Ten quantum particles joined as a tree with four leaves: bounds from springs

Ten distinguishable particles of mass 1 move in the two-dimensional continuum at zero total momentum. They are bonded along 1–2, 1–3, 1–5, 2–6, 2–9, 3–4, 6–7, 7–8, 9–10, and H = Σpᵢ²/2mᵢ + Σ_bonds v(r), with ħ = 1. Bound the ground-state energy E for v = ln r and v = r^(3/2).

Bounds are rounded outwards (lower ones down, upper ones up), and the constants in their formulas in the safe direction. Percentages come from the printed numbers.

If the kinetic energy is at least Σap², with each p conjugate to its bond, then E is at least the sum of the lowest levels e(a) of ap² + v. The naive split divides each particle's 1/2m equally among its bonds. Any springs kr²/2 on the bonds give a split that wastes nothing: if their ground state has ⟨r²⟩ = D on a bond, then a = kD²/2 and p = Σₗ⟨rₗ·r⟩pₗ/⟨r²⟩ (optimized Hall–Post). In the tables D, a and e are rounded down in turn, and sums count each bond of a row. For k = 1 the normal modes' z = ω² solve (z − 2)(z⁸ − 16z⁷ + 102z⁶ − 332z⁵ + 588z⁴ − 562z³ + 275z² − 62z + 5) = 0, and are 0.186, 0.299, 0.633, 1.18, 2, 2.32, 3.04, 3.59, 4.75, so Σω = ΣD ≈ 11.62.
bonds | naive a | D | a
1–2 | 1/6 + 1/6 = 1/3 | 1.195314 | 0.714387
1–3 | 1/6 + 1/4 = 5/12 | 1.254254 | 0.786576
1–5 | 1/6 + 1/2 = 2/3 | 1.323485 | 0.875806
2–6 | 1/6 + 1/4 = 5/12 | 1.237779 | 0.766048
2–9 | 1/6 + 1/4 = 5/12 | 1.250185 | 0.781481
3–4 | 1/4 + 1/2 = 3/4 | 1.354963 | 0.917962
6–7 | 1/4 + 1/4 = 1/2 | 1.288106 | 0.829608
7–8 | 1/4 + 1/2 = 3/4 | 1.357337 | 0.921181
9–10 | 1/4 + 1/2 = 3/4 | 1.354398 | 0.917196

For v = ln r, scaling gives e(a) ≥ 0.526508 + (ln a)/2. The best springs obey k ∝ 1/D, solved by iteration (0.09 s) and rounded.
bond | naive e | e at k = 1 | tuned k | D | a | e
1–2 | −0.0228 | 0.3583 | 1 | 1.20610 | 0.72733 | 0.3673
1–3 | 0.0887 | 0.4064 | 0.92 | 1.31147 | 0.79117 | 0.4093
1–5 | 0.3237 | 0.4602 | 0.84 | 1.43746 | 0.86784 | 0.4556
2–6 | 0.0887 | 0.3932 | 0.95 | 1.27302 | 0.76977 | 0.3956
2–9 | 0.0887 | 0.4032 | 0.93 | 1.29909 | 0.78475 | 0.4053
3–4 | 0.3826 | 0.4837 | 0.8 | 1.50916 | 0.91102 | 0.4799
6–7 | 0.1799 | 0.4331 | 0.88 | 1.37286 | 0.82928 | 0.4329
7–8 | 0.3826 | 0.4854 | 0.79 | 1.52265 | 0.91579 | 0.4825
9–10 | 0.3826 | 0.4832 | 0.8 | 1.50795 | 0.90956 | 0.4791
Summing over bonds gives E ≥ 1.8947 (naive), 3.9067 (k = 1) and 3.9075 (tuned k). Parabolas α + 0.686 kr²/2 that touch v lie above it, so envelope theory gives Σα + Σω ≤ −2.2083 + 10.8624 × √0.686, and E ≤ 6.7885. A Gaussian with variances sD has ⟨H⟩ ≤ 2.7156/s + 4.5 ln s + 1.9638, so E ≤ 4.1911 at s = 0.603. Write it as exp(−ρ²/4s). Any function of this hyperradius ρ sees at most −0.60347∇² + 9 ln ρ − 10.788 in 18 dimensions, the operator that reproduces those terms, so E ≤ 4.1499. On a tree, a product of two-body ground states has no cross terms, so E ≤ 9 e(1) ≤ 4.7386, as e(1) ≤ 0.526509.
Thus 3.9075 ≤ E ≤ 4.1499. Relative to ⟨T⟩ = 4.5, the three splits fall short by 50%, 5.4% and 5.4%, and the envelope misses by 59%. Tuning the springs closes under 1% of the gap left at k = 1.

For v = r^(3/2), scaling gives e(a) ≥ 1.88446 a^(3/7). The best springs obey k ∝ 1/D^(1/4), solved by iteration (0.1 s) and rounded.
bond | naive e | e at k = 1 | tuned k | D | a | e
1–2 | 1.176 | 1.631499 | 1 | 1.197012 | 0.716418 | 1.633486
1–3 | 1.294 | 1.700217 | 0.99 | 1.261339 | 0.787533 | 1.701103
1–5 | 1.583 | 1.780346 | 0.97 | 1.342642 | 0.874303 | 1.779036
2–6 | 1.294 | 1.681056 | 0.99 | 1.244277 | 0.766371 | 1.681360
2–9 | 1.294 | 1.695488 | 0.99 | 1.256917 | 0.782020 | 1.695989
3–4 | 1.665 | 1.816580 | 0.97 | 1.375029 | 0.916991 | 1.815756
6–7 | 1.400 | 1.739474 | 0.98 | 1.301328 | 0.829792 | 1.739640
7–8 | 1.665 | 1.819307 | 0.96 | 1.384584 | 0.920194 | 1.818472
9–10 | 1.665 | 1.815930 | 0.97 | 1.374432 | 0.916195 | 1.815081
Summing over bonds gives E ≥ 13.036 (naive), 15.679897 (k = 1) and 15.679923 (tuned k). Parabolas α + 1.51 kr²/2 that touch v lie above it, so envelope theory gives Σα + Σω ≤ 2.346 + 11.496 × √1.51, and E ≤ 16.473. A Gaussian with variances sD has ⟨H⟩ ≤ 2.87395/s + 16.9732 s^(3/4), so E ≤ 15.697 at s = 0.427. Functions of its hyperradius see at most −0.638656∇² + 1.96241 ρ^(3/2) in 18 dimensions, so E ≤ 15.694. On a tree, a product of two-body ground states has no cross terms, so E ≤ 9 e(1) ≤ 16.961, as e(1) ≤ 1.88447.
Thus 15.679923 ≤ E ≤ 15.694. Relative to the best upper bound, the three splits fall short by 17%, 0.090% and 0.090%, and the envelope misses by 5.0%. Tuning the springs closes under 1% of the gap left at k = 1.